²³Na in the d5/2–s1/2–d3/2 shell model with a Gaussian force, spin 9/2

²³Na is modelled as three protons and four neutrons outside an inert ¹⁶O core, in the finite basis of the orbits 0d5/2, 1s1/2 and 0d3/2 at ε = 0, 0.9 and 5.1 MeV. They interact only through the force v exp(−r₁₂²/(0.8 b)²), for oscillator orbitals of length b, with v = −40, −40, 0 and 0 MeV in triplet-even, singlet-even, triplet-odd and singlet-odd states. Bound E, the lowest of the 2,004 levels with spin I = 9/2.

Bounds are rounded outwards (lower ones down, upper ones up). Gaps come from the printed numbers, and each set of other percentages is rounded to sum to 100%, counting any unlisted rest.

Diagonal elements of the interaction V, in MeV:
d5/2–d5/2, J = 0…5: −2.34, −1.33, −0.71, −0.96, −0.37, −1.87
d5/2–s1/2, J = 2, 3: −0.69, −1.74 (T = 0) and −1.04, 0 (T = 1)
d5/2–d3/2, J = 1…4: −2.91, −1.48, −0.83, −1.87 (T = 0) and 0, −0.36, 0, −1.49 (T = 1)
s1/2–s1/2, J = 0, 1: −2.06, −2.06
s1/2–d3/2, J = 1, 2: −1.74, −1.04 (T = 0) and 0, −0.69 (T = 1)
d3/2–d3/2, J = 0…3: −1.56, −1.14, −0.41, −1.56
Between J = 0 pairs in d5/2, s1/2, d3/2, V ≈ [−2.34, −0.76, −1.91; −0.76, −2.06, −0.62; −1.91, −0.62, −1.56].

Average over all determinants of protons (d5/2)³, neutrons (d5/2)⁴. Pair counts times means of the unrounded V, isospin 0 then 1, are 7·(−1.486) + 14·(−0.616) for d5/2–d5/2. With Σε = 0, this centroid, taken without regard to spin, is −19.03.

H is the sum over 21 pairs of V + (ε₁ + ε₂)/6, whose lowest eigenvalues, with their (J, T), are at least −3.821 (0, 1), −3.749 (1, 0), −2.376 (3, 0) and −2.116 (2, 1). So E ≥ 21·(−3.821) ≥ −80.25. By Sasaki's bound one pair state holds at most (7 − 1)/2 = 3 pairs, so filling the multiplets gives E ≥ 9·(−3.821) + 9·(−3.749) + 3·(−2.376) ≥ −75.26.

Minimizing ⟨H⟩ over two-body density matrices that obey necessary conditions gives a lower bound. Coupled to good angular momentum, the matrix has 63 entries, with ⟨I²⟩ = 99/4 (which fixes the spin only on average) and ⟨T²⟩ ≥ 3/4. D, Q and G require ⟨O†O⟩ ≥ 0 for O = aa, a†a† and a†a, and T1 and T2 require ⟨O†O + OO†⟩ ≥ 0 for a†a†a† and a†a†a, in blocks labelled by the rank and isospin of O. Where a row's optimum clearly violates a block not yet imposed, one is named.
conditions | blocks, largest size | E ≥ | gap | violated eigenvalue | time
D | 10, 5 | −61.77 | 559% | G(1, 0): −2.7 | 40 ms
DQ | 20, 5 | −61.71 | 558% | G(1, 0): −2.5 | 50 ms
DG | 22, 8 | −31.56 | 93% | T2(3/2, 1/2): −0.18 | 80 ms
DQG | 32, 8 | −31.56 | 93% | T2(3/2, 1/2): −0.18 | 80 ms
+T1 | 45, 22 | −31.36 | 90% | T2(3/2, 1/2): −0.14 | 0.2 s
+T2 | 60, 66 | −28.74 | 50% | – | 1 s
From above, diagonalization (5,307 states, 0.4 s) gives −25.52. So −28.74 ≤ E ≤ −25.52 MeV, with the lower bound from the +T2 row, whose own certificate isn't printed. Gaps to that upper bound are shares of 6.49 MeV, the trial state's gain below the centroid.

In the trial state, the DQG certificate's squares make up its gap of 6.04 MeV (G 82%, D 18%). Of its 12 G blocks, these matter most. Listed, from unrounded values, are the lowest eigenvalue at the DQ optimum, the MeV lost if the block is dropped, its squares' value in the trial state, and the main transitions in its leading square.
block | eigenvalue | loss | value | transitions
(1, 0) | −2.50 | 5.5 | 0.43 | 57% d3/2→d5/2, 20% d3/2→d3/2, 13% s1/2→s1/2
(1, 1) | −0.81 | 2.8 | 1.17 | 51% d3/2→d5/2, 22% d5/2→d5/2, 13% s1/2→s1/2
(3, 0) | −1.12 | 1.9 | 1.11 | 44% d3/2→d3/2, 37% d5/2→d5/2, 16% d3/2→d5/2
(2, 0) | −1.12 | 1.4 | 0.78 | 59% d3/2→s1/2, 18% d3/2→d5/2, 14% s1/2→d3/2
(3, 1) | −0.10 | 0.32 | 0.96 | 35% d3/2→d5/2, 31% d5/2→d5/2, 16% s1/2→d5/2
(2, 1) | −0.20 | 0.21 | 0.40 | 46% d3/2→s1/2, 17% s1/2→d5/2, 14% d3/2→d5/2
(0, 1) | −0.64 | 0.019 | 0.05 | 73% d3/2→d3/2, 26% d5/2→d5/2

The orbits' occupations (uncertified), and the number of pairs in the fullest J = 0 isotriplet:
optimum | d5/2 | s1/2 | d3/2 | pairs
DQ | 4.12 | 2.00 | 0.88 | 13.31
DQG | 4.93 | 1.43 | 0.64 | 2.09
+T1 | 4.82 | 1.39 | 0.79 | 2.12
+T2 | 5.10 | 1.30 | 0.60 | 1.66
diagonalization | 5.64 | 0.88 | 0.47 | 1.35

With ⟨H⟩ ≤ −25.52 added, the last rung proves that the lowest state has, on average, 2.64 to 6.88 nucleons in d5/2, 0.00 to 3.77 in s1/2 and 0.00 to 1.92 in d3/2. So d5/2 holds at least 0.12 fewer than the 7 of simple filling.